A particle in a wavy disc with the harmonics 3, 5 and 6

A hard wall follows (1.5ρ cos t, ρ sin t), with ρ = 1 + 0.05 cos 3t + 0.05 cos 5t − 0.02 cos 6t. Bound the lowest eigenvalue λ of the continuum −∇² inside.

Bounds, including those on the sums u and v, are rounded outwards (lower ones down, upper ones up). Percentages come from the printed bounds.

The area is 1.50405π, so Faber–Krahn gives λ ≥ 3.845. In polar coordinates, these two sums solve −∇²ψ = k²ψ exactly, for k = 2.03 and 2.08:

u = J₀(2.03r) − 0.05 J₁(2.03r) cos θ + 0.55 J₂(2.03r) cos 2θ − 0.03 J₃(2.03r) cos 3θ + 0.4 J₄(2.03r) cos 4θ + 2.9 J₅(2.03r) cos 5θ − 5.7 J₆(2.03r) cos 6θ
v = J₀(2.08r) − 0.03 J₁(2.08r) cos θ + 0.47 J₂(2.08r) cos 2θ + 0.01 J₃(2.08r) cos 3θ + 0.32 J₄(2.08r) cos 4θ + 2.5 J₅(2.08r) cos 5θ − 4.6 J₆(2.08r) cos 6θ

Along the part of the wall that symmetry doesn't repeat, with each term rounded to four decimals and left out if that gives zero:

t | r, θ | u on the wall | v on the wall
0° | 1.620, 0.0° | −0.3418 − 0.0113 + 0.2633 − 0.0107 + 0.0690 + 0.1822 − 0.1053 = 0.0454 | −0.3587 − 0.0058 + 0.2221 + 0.0037 + 0.0591 + 0.1732 − 0.0963 = −0.0027
15° | 1.543, 10.1° | −0.3015 − 0.0142 + 0.2506 − 0.0086 + 0.0456 + 0.0947 − 0.0398 = 0.0268 | −0.3226 − 0.0076 + 0.2130 + 0.0030 + 0.0392 + 0.0902 − 0.0365 = −0.0213
30° | 1.360, 21.1° | −0.1683 − 0.0197 + 0.1937 − 0.0036 + 0.0041 − 0.0230 + 0.0245 = 0.0077 | −0.1963 − 0.0112 + 0.1672 + 0.0013 + 0.0036 − 0.0220 + 0.0226 = −0.0348
45° | 1.185, 33.7° | −0.0216 + 0.0913 + 0.0011 − 0.0182 − 0.0466 + 0.0180 = 0.0240 | −0.0303 − 0.0126 + 0.0797 − 0.0004 − 0.0158 − 0.0448 + 0.0166 = −0.0076
60° | 1.094, 49.1° | 0.0987 − 0.0181 − 0.0314 + 0.0042 − 0.0189 − 0.0137 − 0.0052 = 0.0156 | 0.0687 − 0.0107 − 0.0275 − 0.0015 − 0.0165 − 0.0132 − 0.0048 = −0.0055
75° | 1.054, 68.1° | 0.1436 − 0.0105 − 0.1521 + 0.0042 + 0.0007 + 0.0264 − 0.0067 = 0.0056 | 0.1141 − 0.0062 − 0.1336 − 0.0015 + 0.0006 + 0.0254 − 0.0062 = −0.0074
90° | 1.020, 90.0° | 0.1834 − 0.2026 + 0.0154 + 0.0084 = 0.0046 | 0.1544 − 0.1782 + 0.0134 + 0.0077 = −0.0027
105° | 1.028, 111.9° | 0.1746 + 0.0106 − 0.1475 − 0.0039 + 0.0007 − 0.0234 − 0.0058 = 0.0053 | 0.1455 + 0.0063 − 0.1297 + 0.0014 + 0.0006 − 0.0226 − 0.0053 = −0.0038
120° | 1.151, 130.9° | 0.0355 + 0.0174 − 0.0330 − 0.0047 − 0.0225 + 0.0173 − 0.0069 = 0.0031 | 0.0052 + 0.0102 − 0.0289 + 0.0017 − 0.0196 + 0.0167 − 0.0064 = −0.0211
135° | 1.365, 146.3° | −0.1729 + 0.0174 + 0.1006 − 0.0015 − 0.0291 + 0.0871 + 0.0392 = 0.0408 | −0.2008 + 0.0099 + 0.0868 + 0.0005 − 0.0251 + 0.0834 + 0.0361 = −0.0092
150° | 1.480, 158.9° | −0.2616 + 0.0157 + 0.1984 + 0.0042 + 0.0054 + 0.0330 + 0.0388 = 0.0339 | −0.2855 + 0.0087 + 0.1696 − 0.0015 + 0.0046 + 0.0315 + 0.0356 = −0.0370
165° | 1.401, 169.9° | −0.2025 + 0.0194 + 0.2479 + 0.0073 + 0.0340 − 0.0630 − 0.0238 = 0.0193 | −0.2294 + 0.0109 + 0.2133 − 0.0025 + 0.0294 − 0.0603 − 0.0219 = −0.0605
180° | 1.320, 180.0° | −0.1334 + 0.0224 + 0.2572 + 0.0075 + 0.0371 − 0.0768 − 0.0353 = 0.0787 | −0.1623 + 0.0128 + 0.2226 − 0.0026 + 0.0321 − 0.0736 − 0.0325 = −0.0035

A fine grid with a bound on the second derivative proves u ≥ 0.0027 and v ≤ −0.0014 on the whole wall. As v(0) = 1, a nodal domain of v lies inside, so λ ≤ 2.08² = 4.3264. If u were negative somewhere inside, that nodal domain would have the level 2.03², and so by Faber–Krahn an area of at least 1.403π. For r ≤ 0.35, |Jₘ(x)| ≤ (x/2)ᵐ/m! gives u ≥ J₀(0.7105) − 0.054 > 0. The remaining area 1.38155π is too small. So u is positive, and by Barta λ ≥ 2.03² = 4.1209. Linear programs for the coefficients, which must leave a margin for the gaps in the grid, give:

highest order | lower | upper | gap/upper | time
0 | 2.20 | 5.64 | 61% | 0.2 s
1 | 2.40 | 5.56 | 57% | 0.3 s
2 | 3.77 | 4.63 | 19% | 0.3 s
4 | 3.82 | 4.59 | 17% | 0.6 s
7 | 4.16 | 4.29 | 3.0% | 0.9 s
11 | 4.207 | 4.252 | 1.1% | 1.1 s
17 | 4.218 | 4.242 | 0.57% | 1.4 s

The best lower bound, 4.218, beats Faber–Krahn by 9.7%.